Certified correlations of a spin-(½, 1, 1) Heisenberg strip with three sites, two triangles and two squares per cell

Each cell n ∈ ℤ has spins aₙ, bₙ and cₙ of lengths ½, 1 and 1 (ħ = 1), and

H = Σₙ [aₙ·bₙ + aₙ·cₙ + cₙ·aₙ₊₁ + aₙ·bₙ₊₁ + bₙ·aₙ₊₁ + bₙ·bₙ₊₁].

Bound the mean of O = (bₙ·cₙ)², averaged over n, in every ground state, and then other correlations.

Bounds, including those on probabilities, are rounded outwards (lower ones down, upper ones up). Widths and probabilities come from the printed bounds.

The spectrum of O runs from 1 to 4. A matrix-product state of bond dimension χ = 48 has energy at most U = −3.0729 per cell. A ground state of H is a trial state for H + tΣₙO, so if that operator's energy is at least L(t), then t⟨O⟩ ≥ L(t) − U.

For t = −1, that operator is the sum of the translates of

K = 1.25 a₁·b₁ − 0.25 a₂·b₂ + a₁·c₁ + c₁·a₂ + a₁·b₂ + b₁·a₂ + b₁·b₂ − (b₁·c₁)².

The lowest sectors of K begin at −5.5671 for total spin 0, −5.502 for 1 and −4.197 for 2. So ⟨O⟩ ≤ (−5.568 + 3.0729)/(−1) ≤ 2.496.

Averaged over translations, any state's density matrix on the consecutive sites b₁, c₁, a₂, b₂, c₂, a₃, b₃, c₃ (written b₁…c₃) has equal marginals on its first and last five spins. Minimizing the energy over all such matrices, at round values of t picked with hindsight from the optimization below, gives:

t | L(t) | ⟨O⟩
−1 | −4.963 | ≤ 1.891
−0.5 | −3.875 | ≤ 1.605
−0.2 | −3.4650 | ≤ 1.961
5 | 1.939 | ≥ 1.002
10 | 6.956 | ≥ 1.002
20 | 16.966 | ≥ 1.001

With t optimized for each side, and shown rounded, the interval closes as follows. Each row rests on separate certificates, which are not printed. At infinite t, H drops out, which leaves a bound on O alone, such as an end of its spectrum. Widths are fractions of the operator's spectral range.

best cluster tried of each length, by L(0) | L(0) | best t (lower, upper) | ⟨O⟩ | width | time
a₁…b₂ | −4.056 | ∞, −1.041 | 1 to 2.466 | 49% | 0.1 s
a₁…c₂ | −3.626 | ∞, −1.065 | 1 to 2.194 | 40% | 0.2 s
b₁…b₃ | −3.260 | ∞, −0.527 | 1 to 1.689 | 23% | 0.3 s
b₁…c₃ | −3.226 | 7.5, −0.523 | 1.003 to 1.603 | 20% | 3 s

Without any U, b₁…c₃ allows 1 to 4; with U = −2.35 (χ = 1), 1 to 2.570; with U = −2.694 (χ = 2), 1 to 2.153; with U = −3.008 (χ = 4), 1 to 1.718; with U = −3.052 (χ = 8), 1.001 to 1.642.

The same method bounds other means. The last two columns, from the density matrix that gives L(0) and from the trial state, are uncertified.

operator | spectral range | proved on b₁…c₃ | width | at L(0) | trial state
aₙ·bₙ | 1.5 | −0.312 to 0.293 | 40% | 0.013 | −0.015
aₙ·cₙ | 1.5 | −0.906 to −0.263 | 43% | −0.650 | −0.658
aₙ·bₙ₊₁ | 1.5 | −0.653 to −0.002 | 43% | −0.331 | −0.287
bₙ·bₙ₊₁ | 3 | −1.496 to −0.802 | 23% | −1.300 | −1.169
bₙ·cₙ | 3 | −0.360 to 0.703 | 35% | 0.237 | 0.247
(bₙ·cₙ)² | 3 | 1.003 to 1.603 | 20% | 1.167 | 1.170
aₙ·aₙ₊₁ | 1 | −0.046 to 0.247 | 29% | 0.162 | 0.171
cₙ·cₙ₊₁ | 3 | 0.199 to 1 | 27% | 0.935 | 0.908
bₙ·cₙ₊₁ | 3 | −0.477 to 0.704 | 39% | 0.201 | 0.216

These averages over n have consequences. The spins aₙ and bₙ add up to ½ with mean probability 13.8 to 54.2%. The spins aₙ and cₙ add up to ½ with mean probability 50.8 to 93.8%. The spins aₙ and bₙ₊₁ add up to ½ with mean probability 33.4 to 76.9%. The signs of ⟨aₙ·bₙ⟩, ⟨bₙ·cₙ⟩, ⟨aₙ·aₙ₊₁⟩ and ⟨bₙ·cₙ₊₁⟩ stay open.